# A lower bound from sets of anticommuting Pauli strings: one C–S π bond and one lone pair of thioformaldehyde with its C–H3 and C–H4 bonds stretched to 1.30 Å

Thioformaldehyde (CH₂S, SMILES C=S), with its C–H3 and C–H4 bonds stretched from 1.08 to 1.30 Å. It lies in the yz plane. Bond lengths in Å: C–S 1.60. We keep 4 electrons in 3 localized RHF/cc-pVDZ orbitals, and freeze the other 20. Filled in the mean field: 1 = πx(C–S), 2 = py(S). Empty: 3 = πx*(C–S). Only the repulsion integrals that round to at least 20 millihartree in size are kept, and the mean field of the others is included in h.

H = Σ h_pq E_pq + ½ Σ (pq|rs) (E_pq E_rs − δ_qr E_ps), where E_pq = a†_p↑ a_q↑ + a†_p↓ a_q↓. It is defined by these rounded integrals, in units of 10 millihartree, with h_pq = h_qp and (pq|rs) = (qp|rs) = (rs|pq). Any others are zero.
h11 = −154, h22 = −155, h33 = −126, h13 = 13
(11|11) = 41, (11|22) = 37, (11|33) = 40, (22|22) = 46, (22|33) = 34, (33|33) = 45
(12|12) = 2, (13|13) = 12
(22|13) = −7, (33|13) = 6

Proved bounds are rounded outwards, and the gaps between them come from the printed numbers. Means, estimates and other approximate numbers below are rounded one at a time, so a list of them can miss its exact total in the last digit, and one that shows as zero may just be small. The bounds and gains that are used to compare choices come from unrounded coefficients, so a proof with rounded ones can differ from them. Choices that are combined are tuned again together, so their gains do not simply add.

The aim is to bound the lowest energy E with two up and two down electrons from below, mainly by using which terms of H anticommute.

## Pauli strings

Give each spin orbital a qubit, and write a string as its 3 up qubits, a dot and its 3 down qubits. The Jordan–Wigner mapping turns an occupation into (1 − Z)/2, and a hop a†_p a_q + a†_q a_p into (XZ…ZX + YZ…ZY)/2, running from p to q. With fixed numbers of up and down electrons, exchanging X and Y in a half that has an even number of each, as all of ours do, leaves a string's mean unchanged, and so does exchanging the two halves, in a ground state that is even or odd under reversing all spins. So we may add up the coefficients of such equivalent strings, and later use whichever of them is convenient. Then E is the mean, in that ground state, of
−298 + 63.5 ZII·III + 62 IZI·III + 35.5 IIZ·III + 17.5 ZZI·III + 14 ZIZ·III + 10.25 ZII·ZII + 18.5 ZII·IZI + 20 ZII·IIZ + 17 IZZ·III + 11.5 IZI·IZI + 17 IZI·IIZ + 11.25 IIZ·IIZ + 7 XIX·III + 18 XZX·III + 7 XZX·IZI − 6 XZX·IIZ + 2 XXI·XXI + 12 XZX·XZX

Each string P has P² = 1, so 1 ± P = (1 ± P)²/2 is a square. Bounding every string by itself gives E ≥ −298 − 350 = −648.

## A trial state

H is small enough to diagonalize numerically, so we use the ground state and its energy to choose a short trial state, allowing up to nine configurations and 36 determinants in all. For an upper bound, mix these configurations, where |↑2↓⟩ means a†_1↑ a†_2↑ a†_2↓ a†_3↓ acting on the vacuum, and so on:
φ1 = |220⟩
φ2 = |022⟩
φ3 = |↑2↓⟩ − |↓2↑⟩
The determinant |220⟩ has the energy −2·154 − 2·155 + 41 + 46 + 4·37 − 2·2 = −387. By the Slater–Condon rules, the lower triangle of ⟨φi|H + 387|φj⟩ is
φ1: 0
φ2: 12, 52
φ3: −2, 10, 70
Take ψ = 20 φ1 − 5 φ2 + φ3. Then ⟨ψ|H + 387|ψ⟩ = −1210 and ⟨ψ|ψ⟩ = 427, so E ≤ −387 − 1210/427 ≤ −389.83.

## Using the numbers of electrons

A term c P wastes |c| + c ⟨P⟩, which we work out, like the later slacks and sums of squares, from unrounded means. In ψ, the strings with only Z waste about 212.2, and the others waste 46.0. But the numbers of electrons are fixed, so
M↑ = 1 + ZII·III + IZI·III + IIZ·III
is zero. So we can add ½ (M B + B M) for any B, which is the product M B without the pairs of strings that anticommute. Each string in B adds its coefficient to all its products with a single Z, so it can reduce several of them at once. We can also subtract a product (1 ± P)(1 ± P′) of commuting strings, which is a square, and wastes little if one factor nearly vanishes in ψ. We let B have a constant, each single Z and each hop with a nonzero (pq|rr), and allow every product in which P and P′ are single Z, or are ZZ that share a Z. We expect good multiples to cancel the strings whose signs are wrong for ψ, and to leave large ones with the right sign, as the next step will need those. To find the multiples, we don't use ψ, but look ahead, and tune them for a high bound together with sets of anticommuting strings of any size, with a small penalty on the products. We keep those multiples throughout, though others may suit single strings or pairs better. With multiples that were tuned numerically, together with anticommuting sets, adding
M↑ (−29 − 9.25 ZII·III − 8.25 IZI·III − 0.75 IIZ·III − 10.25 III·ZII − 8.25 III·IZI − 8.75 III·IIZ − 7 XZX·III − 4.25 III·XZX)
and subtracting
3.25(1 + IZI·III)(1 + III·IZI) + 1.5(1 − IIZ·III)(1 − III·IIZ) + (1 + ZIZ·III)(1 + ZII·IIZ)
leaves the constant −351 and these strings.

| string | coefficient | mean in ψ |
| --- | --- | --- |
| ZII·III | 15 | −0.88 |
| IZI·III | 10 | −1.00 |
| ZIZ·III | 3 | −1.00 |
| IZZ·III | 8 | −0.88 |
| XZX·III | 6.75 | 0.07 |
| XZX·ZII | −4.25 | −0.12 |
| XZX·IZI | 2.75 | −0.07 |
| XZX·IIZ | −10.25 | 0.12 |
| XXI·XXI | 2 | 0.00 |
| XZX·XZX | 12 | −0.46 |

The products waste about 0.4. Now the strings with only Z waste about 2.8 and the others 32.0, and bounding each by itself gives E ≥ −351 − 74 = −425.

## Pairs of anticommuting strings

Two strings anticommute when the number of places at which they have different letters, neither of them I, is odd. If all the strings in A = Σ c P anticommute with each other, their cross terms cancel and A² = Σ c². So for any r ≥ √(Σ c²), r + A ≥ (r + A)²/2r ≥ 0, and the whole set costs r in place of Σ |c|. We take r to be that root, rounded up. A small term x that joins a large term z then adds only about x²/2z. So we expect a string whose mean is small to do best with a partner that is large and already has the right sign. A large string can be divided among several sets, and it is best divided in proportion to the sizes of its partners.

Searching numerically through the 25 inequivalent pairs for the best bound, and then dropping any that add little, gives these.

| set | r | slack in ψ |
| --- | --- | --- |
| 8 IZZ·III + 6.75 XZX·III | 10.47 | 3.92 |
| 7.4 ZII·III − 7.45 XZX·IIZ | 10.51 | 3.14 |
| 2.75 XZX·IZI − 2.8 IIZ·XZX | 3.93 | 3.41 |
| 10 IZI·III + 2 XXI·XXI | 10.2 | 0.20 |
| 7.6 ZII·III + 7.7 XZX·XZX | 10.82 | 0.58 |
| −4.25 XZX·ZII + 4.3 XZX·XZX | 6.05 | 4.55 |

That leaves, outside any set,
3 ZIZ·III
whose sizes add up to 3, with a slack of about 0.00 in ψ.
Hence E ≥ −351 − 10.47 − 10.51 − 3.93 − 10.2 − 10.82 − 6.05 − 3 = −405.98.

## Larger sets

The same square shows that the means of anticommuting strings obey the uncertainty relation Σ ⟨P⟩² ≤ 1. The bound above, with its best shares, would be reached if each string had the mean −c/r of its set, or ±1 outside any set. A larger set can help only if those means break the relation. Repeat the numerical search, with sets of any size. Its result includes five larger sets. The table has the three with the largest r, and for comparison four random sets, cut to their three largest strings. The last column is what each would add alone to the pairs' bound (computed, not proved).

| source | strings | means that reach the bound | their sum of squares | the same sum in ψ | gain |
| --- | --- | --- | --- | --- | --- |
| the search | ZII·III, XZX·IIZ, XXI·XXI, XZX·YZY | −0.70, 0.71, −0.20, −0.71 | 1.54 | 1.00 | 3.6 |
| the search | ZII·III, XZX·III, XXI·XXI | −0.70, −0.64, −0.20 | 0.95 | 0.78 | 0.0 |
| the search | IZZ·III, XZX·ZII, YYI·XXI, XZX·XZX | −0.76, 0.70, −0.20, −0.71 | 1.62 | 1.00 | 1.6 |
| random | IZZ·III, XZX·III, XXI·XXI | −0.76, −0.64, −0.20 | 1.04 | 0.78 | 0.1 |
| random | IZZ·III, XZX·IZI, YYI·XXI | −0.76, −0.70, −0.20 | 1.12 | 0.78 | 0.0 |
| random | IZZ·III, XZX·IIZ, XZX·YZY | −0.76, 0.71, −0.71 | 1.60 | 1.00 | 0.8 |
| random | XZX·III, IIZ·XZX, XXI·XXI | −0.64, 0.71, −0.20 | 0.96 | 0.02 | 0.0 |

In full, that search gives these sets.

| set | r | slack in ψ |
| --- | --- | --- |
| 5.5 ZII·III + 6.75 XZX·III + 0.5 XXI·XXI | 8.73 | 4.37 |
| 2.2 ZII·III + 2.75 XZX·IZI + 0.2 YYI·XXI | 3.53 | 1.40 |
| 4.5 IZZ·III − 4.25 XZX·ZII + 0.4 YYI·XXI + 3.5 XZX·XZX | 7.13 | 2.05 |
| 7.3 ZII·III − 6.95 XZX·IIZ + 0.6 XXI·XXI + 5.7 XZX·YZY | 11.6 | 1.73 |
| 3.5 IZZ·III − 3.3 XZX·IIZ + 0.3 XXI·XXI + 2.8 XZX·YZY | 5.58 | 0.82 |

That leaves, outside any set,
10 IZI·III + 3 ZIZ·III
whose sizes add up to 13, with a slack of about 0.00 in ψ.
Hence E ≥ −351 − 8.73 − 3.53 − 7.13 − 11.6 − 5.58 − 13 = −400.57.

## Result

So −400.57 ≤ E ≤ −389.83 is proved for this Hamiltonian. The window is 10.74 wide (about 107 millihartree). Diagonalizing in floating point gives E ≈ −389.87, which isn't part of the proof.

# The same method for 4 electrons in 3 orbitals of thioformaldehyde with its C–H3 and C–H4 bonds stretched to 2.25 Å

Thioformaldehyde (CH₂S, SMILES C=S), with its C–H3 and C–H4 bonds stretched from 1.08 to 2.25 Å. It lies in the yz plane. Bond lengths in Å: C–S 1.60. We keep 4 electrons in 3 localized RHF/cc-pVDZ orbitals, and freeze the other 20. Filled in the mean field: 1 = πx(C–S), 2 = πy(C–S). Empty: 3 = πx*(C–S). Only the repulsion integrals that round to at least 20 millihartree in size are kept, and the mean field of the others is included in h.

H = Σ h_pq E_pq + ½ Σ (pq|rs) (E_pq E_rs − δ_qr E_ps), where E_pq = a†_p↑ a_q↑ + a†_p↓ a_q↓. It is defined by these rounded integrals, in units of 10 millihartree, with h_pq = h_qp and (pq|rs) = (qp|rs) = (rs|pq). Any others are zero.
h11 = −160, h22 = −159, h33 = −128, h13 = 10
(11|11) = 42, (11|22) = 38, (11|33) = 40, (22|22) = 43, (22|33) = 34, (33|33) = 48
(12|12) = 2, (13|13) = 11
(11|13) = −2, (22|13) = −4, (33|13) = 8

The aim is to bound the lowest energy E with two up and two down electrons from below, mainly by using which terms of H anticommute.

## Pauli strings

Give each spin orbital a qubit, and write a string as its 3 up qubits, a dot and its 3 down qubits. With fixed numbers of up and down electrons, exchanging X and Y in a half that has an even number of each, as all of ours do, leaves a string's mean unchanged, and so does exchanging the two halves, in a ground state that is even or odd under reversing all spins. So we may add up the coefficients of such equivalent strings, and later use whichever of them is convenient. Then E is the mean, in that ground state, of
−308.25 + 67.5 ZII·III + 66.5 IZI·III + 35.5 IIZ·III + 18 ZZI·III + 14.5 ZIZ·III + 10.5 ZII·ZII + 19 ZII·IZI + 20 ZII·IIZ + 17 IZZ·III + 10.75 IZI·IZI + 17 IZI·IIZ + 12 IIZ·IIZ + 4 XIX·III + 18 XZX·III + 2 XZX·ZII + 4 XZX·IZI − 8 XZX·IIZ + 2 XXI·XXI + 11 XZX·XZX

Bounding every string by itself gives E ≥ −308.25 − 357.25 = −665.5.

## A trial state

H is small enough to diagonalize numerically, so we use the ground state and its energy to choose a short trial state, allowing up to nine configurations and 36 determinants in all. For an upper bound, mix these configurations, where |220⟩ means a†_1↑ a†_1↓ a†_2↑ a†_2↓ acting on the vacuum, and so on:
φ1 = |220⟩
φ2 = |022⟩
The determinant |220⟩ has the energy −2·160 − 2·159 + 42 + 43 + 4·38 − 2·2 = −405. By the Slater–Condon rules, the lower triangle of ⟨φi|H + 405|φj⟩ is
φ1: 0
φ2: 11, 58
Take ψ = 10 φ1 − 2 φ2. Then ⟨ψ|H + 405|ψ⟩ = −208 and ⟨ψ|ψ⟩ = 104, so E ≤ −405 − 208/104 ≤ −407.00.

## Using the numbers of electrons

A term c P wastes |c| + c ⟨P⟩, which we work out, like the later slacks and sums of squares, from unrounded means. In ψ, the strings with only Z waste about 213.7, and the others waste 44.8. But the numbers of electrons are fixed, so
M↑ = 1 + ZII·III + IZI·III + IIZ·III
is zero. So we can add ½ (M B + B M) for any B, which is the product M B without the pairs of strings that anticommute. With multiples that were tuned numerically, together with anticommuting sets, adding
M↑ (−32 − 9.5 ZII·III − 8.5 IZI·III − 0.75 IIZ·III − 10.5 III·ZII − 8.5 III·IZI − 8.5 III·IIZ − 4 XZX·III − 4 III·XZX)
and subtracting
2.25(1 + IZI·III)(1 + III·IZI) + 3(1 − IIZ·III)(1 − III·IIZ) + 0.5(1 + ZIZ·III)(1 + ZII·IIZ)
leaves the constant −364.75 and these strings.

| string | coefficient | mean in ψ |
| --- | --- | --- |
| ZII·III | 15.5 | −0.92 |
| IZI·III | 13 | −1.00 |
| IIZ·III | 0.25 | 0.92 |
| ZIZ·III | 3.75 | −1.00 |
| ZII·IIZ | 0.5 | −1.00 |
| IZZ·III | 7.75 | −0.92 |
| XZX·III | 10 | 0.00 |
| XZX·ZII | −2 | 0.00 |
| XZX·IIZ | −12 | 0.00 |
| XXI·XXI | 2 | 0.00 |
| XZX·XZX | 11 | −0.38 |

The products waste about 0.5. Now the strings with only Z waste about 2.3 and the others 32.8, and bounding each by itself gives E ≥ −364.75 − 77.75 = −442.5.

## Pairs of anticommuting strings

Searching numerically through the 28 inequivalent pairs for the best bound, and then dropping any that add little, gives these.

| set | r | slack in ψ |
| --- | --- | --- |
| 4.1 ZII·III + 4.1 XZX·III | 5.8 | 2.02 |
| 8.1 ZII·III − 8.1 XZX·IIZ | 11.46 | 3.98 |
| 2 XZX·III − 2 ZII·XZX | 2.83 | 2.83 |
| 3.9 XZX·III − 3.9 IIZ·XZX | 5.52 | 5.52 |
| 13 IZI·III + 2 XXI·XXI | 13.16 | 0.16 |
| 3.3 ZII·III + 3.3 XZX·XZX | 4.67 | 0.35 |
| 7.75 IZZ·III + 7.7 XZX·XZX | 10.93 | 0.81 |

That leaves, outside any set,
0.25 IIZ·III + 3.75 ZIZ·III + 0.5 ZII·IIZ
whose sizes add up to 4.5, with a slack of about 0.48 in ψ.
Hence E ≥ −364.75 − 5.8 − 11.46 − 2.83 − 5.52 − 13.16 − 4.67 − 10.93 − 4.5 = −423.62.

## Larger sets

Repeat the numerical search, with sets of any size. Its result includes four larger sets. The table has the three with the largest r, and for comparison four random sets, cut to their three largest strings. The last column is what each would add alone to the pairs' bound (computed, not proved).

| source | strings | means that reach the bound | their sum of squares | the same sum in ψ | gain |
| --- | --- | --- | --- | --- | --- |
| the search | ZII·III, XZX·IIZ, XXI·XXI, XZX·YZY | −0.71, 0.71, −0.15, −0.71 | 1.52 | 1.00 | 3.0 |
| the search | IZZ·III, XZX·III, XXI·XXI | −0.71, −0.71, −0.15 | 1.02 | 0.85 | 0.0 |
| the search | IZZ·III, XZX·ZII, YYI·XXI, XZX·XZX | −0.71, 0.71, −0.15, −0.71 | 1.52 | 1.00 | 1.3 |
| random | IIZ·III, XZX·IIZ, XZX·XZX | −1.00, 0.71, −0.71 | 2.00 | 1.00 | 0.2 |
| random | IZZ·III, XZX·IIZ, XZX·YZY | −0.71, 0.71, −0.71 | 1.50 | 1.00 | 3.3 |
| random | XZX·III, ZII·XZX, XXI·YYI | −0.71, 0.71, −0.15 | 1.02 | 0.00 | 0.0 |
| random | XZX·III, IIZ·XZX, XXI·XXI | −0.71, 0.71, −0.15 | 1.02 | 0.00 | 0.0 |

In full, that search gives these sets.

| set | r | slack in ψ |
| --- | --- | --- |
| 6.05 IZZ·III + 8.5 XZX·III + 0.6 XXI·XXI | 10.46 | 4.88 |
| 0.5 ZII·IIZ + 1.5 XZX·III − IIZ·XZX + 0.1 XXI·XXI | 1.88 | 1.38 |
| 1.7 IZZ·III − 2 XZX·ZII + 0.2 YYI·XXI + 1.3 XZX·XZX | 2.94 | 0.87 |
| 15.5 ZII·III − 11 XZX·IIZ + 1.1 XXI·XXI + 9.7 XZX·YZY | 21.37 | 3.33 |

That leaves, outside any set,
13 IZI·III + 0.25 IIZ·III + 3.75 ZIZ·III
whose sizes add up to 17, with a slack of about 0.48 in ψ.
Hence E ≥ −364.75 − 10.46 − 1.88 − 2.94 − 21.37 − 17 = −418.4.

## Result

So −418.40 ≤ E ≤ −407.00 is proved for this Hamiltonian. The window is 11.40 wide (about 114 millihartree). Diagonalizing in floating point gives E ≈ −407.21, which isn't part of the proof.

# The same method for 4 electrons in 3 orbitals of thioformaldehyde with its C–H3 and C–H4 bonds stretched to 2.80 Å

Thioformaldehyde (CH₂S, SMILES C=S), with its C–H3 and C–H4 bonds stretched from 1.08 to 2.80 Å. It lies in the yz plane. Bond lengths in Å: C–S 1.60. We keep 4 electrons in 3 localized RHF/cc-pVDZ orbitals, and freeze the other 20. Filled in the mean field: 1 = πx(C–S), 2 = πy(C–S). Empty: 3 = πx*(C–S). Only the repulsion integrals that round to at least 20 millihartree in size are kept, and the mean field of the others is included in h.

H = Σ h_pq E_pq + ½ Σ (pq|rs) (E_pq E_rs − δ_qr E_ps), where E_pq = a†_p↑ a_q↑ + a†_p↓ a_q↓. It is defined by these rounded integrals, in units of 10 millihartree, with h_pq = h_qp and (pq|rs) = (qp|rs) = (rs|pq). Any others are zero.
h11 = −162, h22 = −162, h33 = −129, h13 = 7
(11|11) = 42, (11|22) = 38, (11|33) = 39, (22|22) = 42, (22|33) = 35, (33|33) = 49
(12|12) = 2, (13|13) = 10
(11|13) = −2, (22|13) = −2, (33|13) = 8

The aim is to bound the lowest energy E with two up and two down electrons from below, mainly by using which terms of H anticommute.

## Pauli strings

Give each spin orbital a qubit, and write a string as its 3 up qubits, a dot and its 3 down qubits. With fixed numbers of up and down electrons, exchanging X and Y in a half that has an even number of each, as all of ours do, leaves a string's mean unchanged, and so does exchanging the two halves, in a ground state that is even or odd under reversing all spins. So we may add up the coefficients of such equivalent strings, and later use whichever of them is convenient. Then E is the mean, in that ground state, of
−313.75 + 70 ZII·III + 69 IZI·III + 35.5 IIZ·III + 18 ZZI·III + 14.5 ZIZ·III + 10.5 ZII·ZII + 19 ZII·IZI + 19.5 ZII·IIZ + 17.5 IZZ·III + 10.5 IZI·IZI + 17.5 IZI·IIZ + 12.25 IIZ·IIZ + 2 XIX·III + 16 XZX·III + 2 XZX·ZII + 2 XZX·IZI − 8 XZX·IIZ + 2 XXI·XXI + 10 XZX·XZX

Bounding every string by itself gives E ≥ −313.75 − 355.75 = −669.5.

## A trial state

H is small enough to diagonalize numerically, so we use the ground state and its energy to choose a short trial state, allowing up to nine configurations and 36 determinants in all. For an upper bound, mix these configurations, where |220⟩ means a†_1↑ a†_1↓ a†_2↑ a†_2↓ acting on the vacuum, and so on:
φ1 = |220⟩
φ2 = |022⟩
The determinant |220⟩ has the energy −2·162 − 2·162 + 42 + 42 + 4·38 − 2·2 = −416. By the Slater–Condon rules, the lower triangle of ⟨φi|H + 416|φj⟩ is
φ1: 0
φ2: 10, 65
Take ψ = 20 φ1 − 3 φ2. Then ⟨ψ|H + 416|ψ⟩ = −615 and ⟨ψ|ψ⟩ = 409, so E ≤ −416 − 615/409 ≤ −417.50.

## Using the numbers of electrons

A term c P wastes |c| + c ⟨P⟩, which we work out, like the later slacks and sums of squares, from unrounded means. In ψ, the strings with only Z waste about 212.9, and the others waste 39.1. But the numbers of electrons are fixed, so
M↑ = 1 + ZII·III + IZI·III + IIZ·III
is zero. So we can add ½ (M B + B M) for any B, which is the product M B without the pairs of strings that anticommute. With multiples that were tuned numerically, together with anticommuting sets, adding
M↑ (−29.75 − 10.25 ZII·III − 7.75 IZI·III − 3.25 IIZ·III − 10.5 III·ZII − 8.5 III·IZI − 9 III·IIZ − 14 XZX·III − 2 III·XZX)
and subtracting
2(1 + IZI·III)(1 + III·IZI) + 3.25(1 − IIZ·III)(1 − III·IIZ)
leaves the constant −370 and these strings.

| string | coefficient | mean in ψ |
| --- | --- | --- |
| ZII·III | 19.5 | −0.96 |
| IZI·III | 19 | −1.00 |
| ZIZ·III | 1 | −1.00 |
| IZZ·III | 6.5 | −0.96 |
| XIX·III | −12 | 0.00 |
| XZX·IIZ | −10 | 0.00 |
| XXI·XXI | 2 | 0.00 |
| XZX·XZX | 10 | −0.29 |

The products waste about 0.3. Now the strings with only Z waste about 1.1 and the others 31.1, and bounding each by itself gives E ≥ −370 − 80 = −450.

## Pairs of anticommuting strings

Searching numerically through the 15 inequivalent pairs for the best bound, and then dropping any that add little, gives these.

| set | r | slack in ψ |
| --- | --- | --- |
| 10.6 ZII·III − 12 XIX·III | 16.02 | 5.89 |
| 8.9 ZII·III − 10 XZX·IIZ | 13.39 | 4.88 |
| 19 IZI·III + 2 XXI·XXI | 19.11 | 0.11 |
| 6.5 IZZ·III + 10 XZX·YZY | 11.93 | 2.78 |

That leaves, outside any set,
ZIZ·III
whose sizes add up to 1, with a slack of about 0.00 in ψ.
Hence E ≥ −370 − 16.02 − 13.39 − 19.11 − 11.93 − 1 = −431.45.

## Larger sets

Repeat the numerical search, with sets of any size. Its result includes three larger sets. The table has those, and for comparison two random sets, cut to their three largest strings. The last column is what each would add alone to the pairs' bound (computed, not proved).

| source | strings | means that reach the bound | their sum of squares | the same sum in ψ | gain |
| --- | --- | --- | --- | --- | --- |
| the search | ZII·III, XZX·IIZ, XXI·XXI, XZX·YZY | −0.66, 0.75, −0.10, −0.84 | 1.71 | 1.00 | 3.1 |
| the search | IZZ·III, XIX·III, YYI·XXI | −0.54, 0.75, −0.10 | 0.87 | 0.91 | 0.0 |
| the search | ZII·III, XIX·III, YYI·XXI | −0.66, 0.75, −0.10 | 1.01 | 0.91 | 0.0 |
| random | IZZ·III, XZX·IIZ, XZX·YZY | −0.54, 0.75, −0.84 | 1.56 | 1.00 | 3.0 |
| random | XIX·III, IIZ·XZX, YYI·XXI | 0.75, 0.75, −0.10 | 1.13 | 0.00 | 0.1 |

In full, that search gives these sets.

| set | r | slack in ψ |
| --- | --- | --- |
| 5.4 ZII·III − 5.5 XIX·III + 0.4 YYI·XXI | 7.72 | 2.56 |
| 6.5 IZZ·III − 6.5 XIX·III + 0.5 YYI·XXI | 9.21 | 3.00 |
| 14.1 ZII·III − 10 XZX·IIZ + 1.1 XXI·XXI + 10 XZX·YZY | 20.01 | 3.60 |

That leaves, outside any set,
19 IZI·III + ZIZ·III
whose sizes add up to 20, with a slack of about 0.00 in ψ.
Hence E ≥ −370 − 7.72 − 9.21 − 20.01 − 20 = −426.94.

## Result

So −426.94 ≤ E ≤ −417.50 is proved for this Hamiltonian. The window is 9.44 wide (about 94 millihartree). Diagonalizing in floating point gives E ≈ −417.53, which isn't part of the proof.

# The same method for one C–N π bond and one lone pair of the molecule BC=N with its H4–B–C–N dihedral at 120°

The molecule CH₄BN (SMILES BC=N), turned about its B–C bond so that the dihedral H4–B–C–N is 120° (from 89°). Bond lengths in Å: C–N 1.27. We keep 4 electrons in 3 localized RHF/6-31G* orbitals, and freeze the other 18. Filled in the mean field: 1 = sp(N), 2 = π(C–N). Empty: 3 = π*(C–N). Only the repulsion integrals that round to at least 20 millihartree in size are kept, and the mean field of the others is included in h.

H = Σ h_pq E_pq + ½ Σ (pq|rs) (E_pq E_rs − δ_qr E_ps), where E_pq = a†_p↑ a_q↑ + a†_p↓ a_q↓. It is defined by these rounded integrals, in units of 10 millihartree, with h_pq = h_qp and (pq|rs) = (qp|rs) = (rs|pq). Any others are zero.
h11 = −219, h22 = −185, h33 = −149, h23 = 31
(11|11) = 75, (11|22) = 47, (11|33) = 47, (22|22) = 50, (22|33) = 50, (33|33) = 55
(12|12) = 4, (13|13) = 4, (23|23) = 15
(11|23) = −15, (22|23) = −4
(12|13) = −4

The aim is to bound the lowest energy E with two up and two down electrons from below, mainly by using which terms of H anticommute.

## Pauli strings

Give each spin orbital a qubit, and write a string as its 3 up qubits, a dot and its 3 down qubits. With fixed numbers of up and down electrons, exchanging X and Y in a half that has an even number of each, as all of ours do, leaves a string's mean unchanged, and so does exchanging the two halves, in a ground state that is even or odd under reversing all spins. So we may add up the coefficients of such equivalent strings, and later use whichever of them is convenient. Then E is the mean, in that ground state, of
−375.5 + 91.5 ZII·III + 72.5 IZI·III + 34 IIZ·III + 21.5 ZZI·III + 21.5 ZIZ·III + 18.75 ZII·ZII + 23.5 ZII·IZI + 23.5 ZII·IIZ + 17.5 IZZ·III + 12.5 IZI·IZI + 25 IZI·IIZ + 13.75 IIZ·IIZ + 32 IXX·III + 11 ZXX·III + 15 IXX·ZII + 4 IXX·IZI + 4 XXI·XXI − 8 XXI·XZX + 4 XZX·XZX + 15 IXX·IXX

Bounding every string by itself gives E ≥ −375.5 − 468.5 = −844.

## A trial state

H is small enough to diagonalize numerically, so we use the ground state and its energy to choose a short trial state, allowing up to nine configurations and 36 determinants in all. For an upper bound, mix these configurations, where |220⟩ means a†_1↑ a†_1↓ a†_2↑ a†_2↓ acting on the vacuum, and so on:
φ1 = |220⟩
φ2 = |202⟩
The determinant |220⟩ has the energy −2·219 − 2·185 + 75 + 50 + 4·47 − 2·4 = −503. By the Slater–Condon rules, the lower triangle of ⟨φi|H + 503|φj⟩ is
φ1: 0
φ2: 15, 77
Take ψ = 10 φ1 − 2 φ2. Then ⟨ψ|H + 503|ψ⟩ = −292 and ⟨ψ|ψ⟩ = 104, so E ≤ −503 − 292/104 ≤ −505.80.

## Using the numbers of electrons

A term c P wastes |c| + c ⟨P⟩, which we work out, like the later slacks and sums of squares, from unrounded means. In ψ, the strings with only Z waste about 251.0, and the others waste 87.2. But the numbers of electrons are fixed, so
M↑ = 1 + ZII·III + IZI·III + IIZ·III
is zero. So we can add ½ (M B + B M) for any B, which is the product M B without the pairs of strings that anticommute. With multiples that were tuned numerically, together with anticommuting sets, adding
M↑ (−22 − 6 ZII·III − 15.5 IZI·III − 2 IIZ·III − 11 III·ZII − 12.5 III·IZI − 12.5 III·IIZ − 11 IXX·III − 11.25 III·IXX)
and subtracting
7.75(1 + ZII·III)(1 + III·ZII) + 1.25(1 − IIZ·III)(1 − III·IIZ)
leaves the constant −430 and these strings.

| string | coefficient | mean in ψ |
| --- | --- | --- |
| ZII·III | 37 | −1.00 |
| IZI·III | 22.5 | −0.92 |
| ZIZ·III | 13.5 | −0.92 |
| IXX·III | 9.75 | 0.00 |
| IXX·ZII | 3.75 | 0.00 |
| IXX·IZI | −7.25 | 0.00 |
| IXX·IIZ | −11.25 | 0.00 |
| XXI·XXI | 4 | 0.00 |
| XXI·XZX | −8 | 0.00 |
| XZX·XZX | 4 | 0.00 |
| IXX·IXX | 15 | −0.38 |

The products waste about 0.2. Now the strings with only Z waste about 2.8 and the others 57.2, and bounding each by itself gives E ≥ −430 − 136 = −566.

## Pairs of anticommuting strings

Searching numerically through the 42 inequivalent pairs for the best bound, and then dropping any that add little, gives these.

| set | r | slack in ψ |
| --- | --- | --- |
| 7.5 ZIZ·III + 9.75 IXX·III | 12.31 | 5.39 |
| 2.9 IZI·III + 3.75 IXX·ZII | 4.75 | 2.07 |
| 5.6 IZI·III − 7.25 IXX·IZI | 9.17 | 4.00 |
| 8.5 IZI·III − 11.25 IXX·IIZ | 14.11 | 6.26 |
| 9.3 ZII·III + 4 XXI·XXI | 10.13 | 0.83 |
| 18.4 ZII·III − 8 XXI·XZX | 20.07 | 1.67 |
| 9.3 ZII·III + 4 XZX·YZY | 10.13 | 0.83 |
| 5.5 IZI·III + 7.1 IXX·IYY | 8.99 | 1.18 |
| 6 ZIZ·III + 7.9 IXX·IYY | 9.93 | 1.35 |

Hence E ≥ −430 − 12.31 − 4.75 − 9.17 − 14.11 − 10.13 − 20.07 − 10.13 − 8.99 − 9.93 = −529.59.

## Larger sets

Repeat the numerical search, with sets of any size. Its result includes five larger sets. The table has the three with the largest r, and for comparison four random sets, cut to their three largest strings. The last column is what each would add alone to the pairs' bound (computed, not proved).

| source | strings | means that reach the bound | their sum of squares | the same sum in ψ | gain |
| --- | --- | --- | --- | --- | --- |
| the search | ZII·III, XXI·XXI, XXI·XZX, XZX·YYI, XZX·YZY | −0.92, −0.40, 0.40, 0.40, −0.40 | 1.47 | 1.00 | 2.5 |
| the search | IZI·III, IXX·IIZ, YYI·XXI, XXI·XZX, IXX·IXX | −0.61, 0.79, −0.40, 0.40, −0.79 | 1.95 | 1.00 | 7.1 |
| the search | ZIZ·III, IXX·IZI, XXI·XXI, YYI·XZX, IXX·IYY | −0.61, 0.79, −0.40, 0.40, −0.79 | 1.95 | 1.00 | 4.6 |
| random | ZIZ·III, IXX·III, YYI·XZX | −0.61, −0.79, 0.40 | 1.16 | 0.85 | 0.8 |
| random | ZIZ·III, IXX·IIZ, IXX·IXX | −0.61, 0.79, −0.79 | 1.63 | 1.00 | 3.4 |
| random | IZI·IXX, XXI·YZY, YZY·YYI | 0.79, 0.40, 0.40 | 0.95 | 0.00 | 0.0 |
| random | IIZ·IXX, XXI·XZX, YZY·XXI | 0.79, 0.40, 0.40 | 0.95 | 0.00 | 0.0 |

In full, that search gives these sets.

| set | r | slack in ψ |
| --- | --- | --- |
| 3.8 ZIZ·III + 3.75 IXX·ZII + 0.2 XXI·XXI − 0.3 XXI·XZX | 5.36 | 1.85 |
| 9.1 IZI·III + 9.75 IXX·III + 0.6 YYI·XXI − 0.8 YYI·XZX | 13.38 | 4.98 |
| 37 ZII·III + 1.7 XXI·XXI − 2.4 XXI·XZX − 2.4 XZX·YYI + 4 XZX·YZY | 37.41 | 0.41 |
| 13.4 IZI·III − 11.25 IXX·IIZ + 0.9 YYI·XXI − 1.2 XXI·XZX + 8.9 IXX·IXX | 19.69 | 3.90 |
| 9.7 ZIZ·III − 7.25 IXX·IZI + 0.6 XXI·XXI − 0.9 YYI·XZX + 6.1 IXX·IYY | 13.61 | 2.31 |

Hence E ≥ −430 − 5.36 − 13.38 − 37.41 − 19.69 − 13.61 = −519.45.

## Result

So −519.45 ≤ E ≤ −505.80 is proved for this Hamiltonian. The window is 13.65 wide (about 137 millihartree). Diagonalizing in floating point gives E ≈ −505.91, which isn't part of the proof.